Closed walks for free fermions on a graph of nine sites and 15 bonds

Each site has one fermion mode, and the number of particles is free. Enclose the lowest eigenvalue E₀ of
  (a) H = (−2c₁†c₂ − c₂†c₃ − c₂†c₄ − c₂†c₅ − c₃†c₄ − c₃†c₅ − 2c₃†c₆ − c₄†c₅ + c₄†c₇ + c₄†c₈ + c₅†c₇ + c₅†c₈ − c₇†c₈ − c₇†c₉ − c₈†c₉ + h.c.)
  (b) H = (−2c₁†c₂ − 2c₂†c₃ + c₂†c₄ + c₂†c₅ + c₃†c₄ + c₃†c₅ − 2c₃†c₆ + c₄†c₅ + c₄†c₇ + c₄†c₈ + c₅†c₇ + c₅†c₈ − c₇†c₈ − c₇†c₉ − c₈†c₉ + h.c.)
  (c) H = (−3c₁†c₂ − 3c₂†c₃ − 2c₂†c₄ − 2c₂†c₅ − 2c₃†c₄ − 2c₃†c₅ − 3c₃†c₆ − 3c₄†c₅ − 2c₄†c₇ − 2c₄†c₈ − 2c₅†c₇ − 2c₅†c₈ − 2c₇†c₈ − 3c₇†c₉ − 3c₈†c₉ + h.c.) + 2c₁†c₁ + c₄†c₄ + c₅†c₅ + 2c₆†c₆

Bounds, including intermediate ones, are rounded outwards (lower ones down, upper ones up). Percentages come from the rounded numbers as printed.

(a) Let T be the one-particle matrix. Filling its negative levels gives E₀ = (tr T − S)/2, with S = tr |T|. S is bounded through the traces of powers of T, which are sums over closed walks. Here tr T = 0. Applied to each site's unit vector, T, T² and T³ give
  site 1 (and 6, in another order): (0, −2, 0, 0, 0, 0, 0, 0, 0), (4, 0, 2, 2, 2, 0, 0, 0, 0), (0, −14, −4, −4, −4, −4, 4, 4, 0)
  site 2 (and 3): (−2, 0, −1, −1, −1, 0, 0, 0, 0), (0, 7, 2, 2, 2, 2, −2, −2, 0), (−14, −6, −15, −15, −15, −4, 6, 6, 4)
  site 4 (and 5): (0, −1, −1, 0, −1, 0, 1, 1, 0), (2, 2, 2, 5, 4, 2, −2, −2, −2), (−4, −15, −15, −12, −13, −4, 13, 13, 4)
  site 7 (and 8): (0, 0, 0, 1, 1, 0, 0, −1, −1), (0, −2, −2, −2, −2, 0, 4, 3, 1), (4, 6, 6, 13, 13, 4, −8, −9, −7)
  site 9: (0, 0, 0, 0, 0, 0, −1, −1, 0), (0, 0, 0, −2, −2, 0, 1, 1, 2), (0, 4, 4, 4, 4, 0, −7, −7, −2)
Their squared norms add up to tr T² = 2·4 + 2·7 + 2·5 + 2·4 + 2 = 42, tr T⁴ = 2·28 + 2·73 + 2·69 + 2·42 + 14 = 438 and tr T⁶ = 2·292 + 2·1011 + 2·1149 + 2·636 + 166 = 6342. By Hölder's inequality, √((tr T²)³/tr T⁴) ≤ S ≤ √(n tr T²) for n sites. That is √(42³/438) ≤ S ≤ √(9·42), or 13.0057 ≤ S ≤ 19.4423.

By the rows' sums of absolute values, every level has a size x between 0 and 5. Sum over the levels a polynomial that is nonnegative there, and whose only odd power is x:
  (x − 2)²(5 − x)(x + 9) = −x⁴ + 57x² − 196x + 180, so S ≤ (−438 + 57·42 + 180·9)/196 = 894/49 ≤ 18.2449
  (x² − 6x + 7)²(x² + 12x + 43) = x⁶ − 51x⁴ + 1191x² − 3024x + 2107, so S ≤ (6342 − 51·438 + 1191·42 + 2107·9)/3024 ≤ 17.5229
  x(x − 3)²(5 − x)(11x² + 121x + 384) = −11x⁶ + 518x⁴ − 9531x² + 17280x, so S ≥ (11·6342 − 518·438 + 9531·42)/17280 = 1351/96 ≥ 14.0729
Finally, E₀ = −S/2.

Hence −8.7615 ≤ E₀ ≤ −7.0364, a gap of 25% of the upper bound's depth below the spectrum's mean (at 0). Numerically (uncertified) E₀ ≈ −8.3285, so the upper bound has 75% of the slack.

(b) Here tr T = 0. Applied to each site's unit vector, T, T² and T³ give
  site 1 (and 6): (0, −2, 0, 0, 0, 0, 0, 0, 0), (4, 0, 4, −2, −2, 0, 0, 0, 0), (0, −20, −4, 2, 2, −8, −4, −4, 0)
  site 2 (and 3): (−2, 0, −2, 1, 1, 0, 0, 0, 0), (0, 10, 2, −1, −1, 4, 2, 2, 0), (−20, −6, −30, 15, 15, −4, −4, −4, −4)
  site 4 (and 5): (0, 1, 1, 0, 1, 0, 1, 1, 0), (−2, −1, −1, 5, 4, −2, 0, 0, −2), (2, 15, 15, 2, 3, 2, 11, 11, 0)
  site 7 (and 8): (0, 0, 0, 1, 1, 0, 0, −1, −1), (0, 2, 2, 0, 0, 0, 4, 3, 1), (−4, −4, −4, 11, 11, −4, −4, −5, −7)
  site 9: (0, 0, 0, 0, 0, 0, −1, −1, 0), (0, 0, 0, −2, −2, 0, 1, 1, 2), (0, −4, −4, 0, 0, 0, −7, −7, −2)
So tr T² = 2·4 + 2·10 + 2·5 + 2·4 + 2 = 48, tr T⁴ = 2·40 + 2·130 + 2·55 + 2·34 + 14 = 532 and tr T⁶ = 2·520 + 2·1850 + 2·713 + 2·396 + 134 = 7092. By Hölder's inequality, √(48³/532) ≤ S ≤ √(9·48), or 14.4180 ≤ S ≤ 20.7847.

Now x ≤ 6:
  (x − 2)²(6 − x)(x + 10) = −x⁴ + 72x² − 256x + 240, so S ≤ (−532 + 72·48 + 240·9)/256 = 1271/64 ≤ 19.8594
  (x² − 5x + 5)²(x² + 10x + 30) = x⁶ − 35x⁴ + 575x² − 1250x + 750, so S ≤ (7092 − 35·532 + 575·48 + 750·9)/1250 = 18.2576
  x(x − 3)²(6 − x)(2x² + 24x + 81) = −2x⁶ + 117x⁴ − 2349x² + 4374x, so S ≥ (2·7092 − 117·532 + 2349·48)/4374 = 1198/81 ≥ 14.7901
Finally, E₀ = −S/2.

Hence −9.1288 ≤ E₀ ≤ −7.3950, a gap of 23% of the upper bound's depth below the spectrum's mean (at 0). Numerically E₀ ≈ −8.7577, so the upper bound has 79% of the slack.

(c) Here tr T = 6. Applied to each site's unit vector, T, T² and T³ give
  site 1 (and 6): (2, −3, 0, 0, 0, 0, 0, 0, 0), (13, −6, 9, 6, 6, 0, 0, 0, 0), (44, −90, −6, −18, −18, −27, −24, −24, 0)
  site 2 (and 3): (−3, 0, −3, −2, −2, 0, 0, 0, 0), (−6, 26, 8, 10, 10, 9, 8, 8, 0), (−90, −46, −145, −120, −120, −6, −56, −56, −48)
  site 4 (and 5): (0, −2, −2, 1, −3, 0, −2, −2, 0), (6, 10, 10, 26, 10, 6, 8, 8, 12), (−18, −120, −120, −76, −140, −18, −124, −124, −48)
  site 7 (and 8): (0, 0, 0, −2, −2, 0, 0, −2, −3), (0, 8, 8, 8, 8, 0, 21, 17, 6), (−24, −56, −56, −124, −124, −24, −84, −92, −114)
  site 9: (0, 0, 0, 0, 0, 0, −3, −3, 0), (0, 0, 0, 12, 12, 0, 6, 6, 18), (0, −48, −48, −48, −48, 0, −114, −114, −36)
So tr T² = 2·13 + 2·26 + 2·26 + 2·21 + 18 = 190, tr T⁴ = 2·358 + 2·1185 + 2·1320 + 2·1022 + 684 = 8454 and tr T⁶ = 2·12601 + 2·68653 + 2·87880 + 2·66692 + 36504 = 508156. By Hölder's inequality, √(190³/8454) ≤ S ≤ √(9·190), or 28.4838 ≤ S ≤ 41.3522.

Now x ≤ 12:
  (x − 4)²(12 − x)(x + 20) = −x⁴ + 288x² − 2048x + 3840, so S ≤ (−8454 + 288·190 + 3840·9)/2048 ≤ 39.4659
  (x² − 11x + 24)²(x² + 22x + 145) = x⁶ − 170x⁴ + 13465x² − 63888x + 83520, so S ≤ (508156 − 170·8454 + 13465·190 + 83520·9)/63888 ≤ 37.2685
  x(x − 6)²(12 − x)(x² + 24x + 162) = −x⁶ + 234x⁴ − 18792x² + 69984x, so S ≥ (508156 − 234·8454 + 18792·190)/69984 ≥ 30.0125
Finally, E₀ = (6 − S)/2.

Hence −15.6343 ≤ E₀ ≤ −12.0062, a gap of 24% of the upper bound's depth below the spectrum's mean (at 3). Numerically E₀ ≈ −14.1917, so the upper bound has 60% of the slack.